Electron capture from hydrogen (n = 1) into S¹⁵⁺ (n = 9)

An electron in ℝ³ has H = −½Δ − 16/r_A − 1/r_B in atomic units, with A and B fixed R apart. In ξ = (r_A+r_B)/R and η = (r_B−r_A)/R, the level 9lσ of SH¹⁶⁺ has axial angular momentum m = 0, no node in ξ and 8 nodes in η, and 10mσ has one more in η (the names are those of the united atom). How close do their energies E come for 10 ≤ R ≤ 16?

Bounds are rounded outwards (lower ones down, upper ones up). Percentages and the tables' bounds on the gap come from the printed numbers.

A's n = 9 parabolic state with n₁ = 0, n₂ = 8 has E ≈ −128/81 − 1/R − 27/(4R²) − 1539/(32R³), and B's n = 1 state with n₂ = 0 has E ≈ −1/2 − 16/R. To order 1/R these uncertified curves meet at 15/(175/162) = 13.9, and with all their terms at 13.2. Their combinations have 8 + 0 = 8 or 9 nodes in η.

With E = −2p²/R², 2r_Ar_B(H−E) is the sum of X = −∂(ξ²−1)∂ + p²(ξ²−1) − 17Rξ on ξ > 1 and Y = −∂(1−η²)∂ + p²(1−η²) − 15Rη on |η| < 1. Both levels use X's lowest eigenvalue α, with Y's ninth or tenth β. Those never coincide, so 9lσ and 10mσ can't cross. As α + β grows with p and vanishes at a level, the level is above a trial energy exactly when α + β > 0 there. On Laguerre and Legendre series, X and Y are diagonal plus a sum of squares. Dropping the squares beyond a cut gives exact floors under α and β, and zeroing the coefficients beyond it gives ceilings.
At R = 13.4 and p = 12.5, 9lσ has α ≤ −212.7 and β ≤ 212.0, so α + β ≤ −0.7, and 10mσ has α ≥ −213 and β ≥ 214, so α + β ≥ 1. In Y, 156.3(1−η²) − 201.0η crests at η = −0.64 with the value 220.9, 8.9 above 9lσ's β ≈ 212.0, so the electron has to tunnel from B to A.

At 13.4, cuts at N Laguerre and L Legendre terms give:
N | L | 9lσ | 10mσ | apart by at least | time
2 | 15 | [−7.43, −1.66] | [−4.61, −1.39] | overlap | 20 ms
2 | 17 | [−3.58, −1.70] | [−2.64, −1.54] | overlap | 20 ms
3 | 19 | [−2.19, −1.72] | [−1.79, −1.64] | overlap | 20 ms
3 | 21 | [−1.798, −1.743] | [−1.712, −1.684] | 0.031 | 20 ms
3 | 24 | [−1.7573, −1.7536] | [−1.6990, −1.6929] | 0.0546 | 20 ms
4 | 27 | [−1.7541, −1.7540] | [−1.6934, −1.6932] | 0.0606 | 20 ms

From 10 to 16 the two trade places. The last column has each one's probability (uncertified) of being on B's side of the crest in Y's potential.
R | 9lσ | 10mσ | gap ≤ | on B
10 | [−2.09, −2.08] | [−1.75, −1.74] | 0.35 | 0.61, 0.20
11 | [−1.99, −1.98] | [−1.76, −1.75] | 0.24 | 0.72, 0.22
12.5 | [−1.824, −1.823] | [−1.729, −1.728] | 0.096 | 0.60, 0.33
13.4 | [−1.75401, −1.75400] | [−1.69330, −1.69329] | 0.0608 | 0.24, 0.68
14 | [−1.730, −1.729] | [−1.654, −1.653] | 0.077 | 0.06, 0.87
15 | [−1.71, −1.70] | [−1.59, −1.58] | 0.13 | 0.01, 0.92
16 | [−1.70, −1.69] | [−1.52, −1.51] | 0.19 | <0.01, 0.93

A table says nothing between its rows, but the product RE falls as R grows, by the virial theorem. So on a stretch [x, y] the gap is at least (y × 10mσ's floor at y − x × 9lσ's ceiling at x)/y. For instance,
on [14.8, 16], (14.8×1.71 − 16×1.52)/16 ≥ 0.0617;
on [14.18, 14.8], (14.18×1.724 − 14.8×1.595)/14.8 ≥ 0.0567;
on [13.82, 14.18], (13.82×1.735 − 14.18×1.641)/14.18 ≥ 0.0499;
on [13.57, 13.82], (13.57×1.745 − 13.82×1.667)/13.82 ≥ 0.0464;
on [13.36, 13.57], (13.36×1.756 − 13.57×1.684)/13.57 ≥ 0.0448;
on [13.14, 13.36], (13.14×1.77 − 13.36×1.696)/13.36 ≥ 0.0448;
on [11.41, 12.39], (11.41×1.937 − 12.39×1.732)/12.39 ≥ 0.0517;
on [10, 11.41], (10×2.08 − 11.41×1.75)/11.41 ≥ 0.0729.
10 stretches prove a gap of at least 0.0400, 20 stretches (0.5 s) prove 0.0550, and 42 stretches (1.1 s) prove 0.0595. So the least gap is in [0.0595, 0.0608], which fixes it to 2.2%; its top end is 12% of hydrogen's n = 1 binding energy.

The slopes of the two series differ by 15/R² − 13.5/R³ − 144/R⁴ = 0.0735 at R = 13.4. With that, Landau–Zener theory (no bound) gives even odds of capture in one passage at the radial speed π(0.0608)²/(2 ln 2 × 0.0735) = 0.11.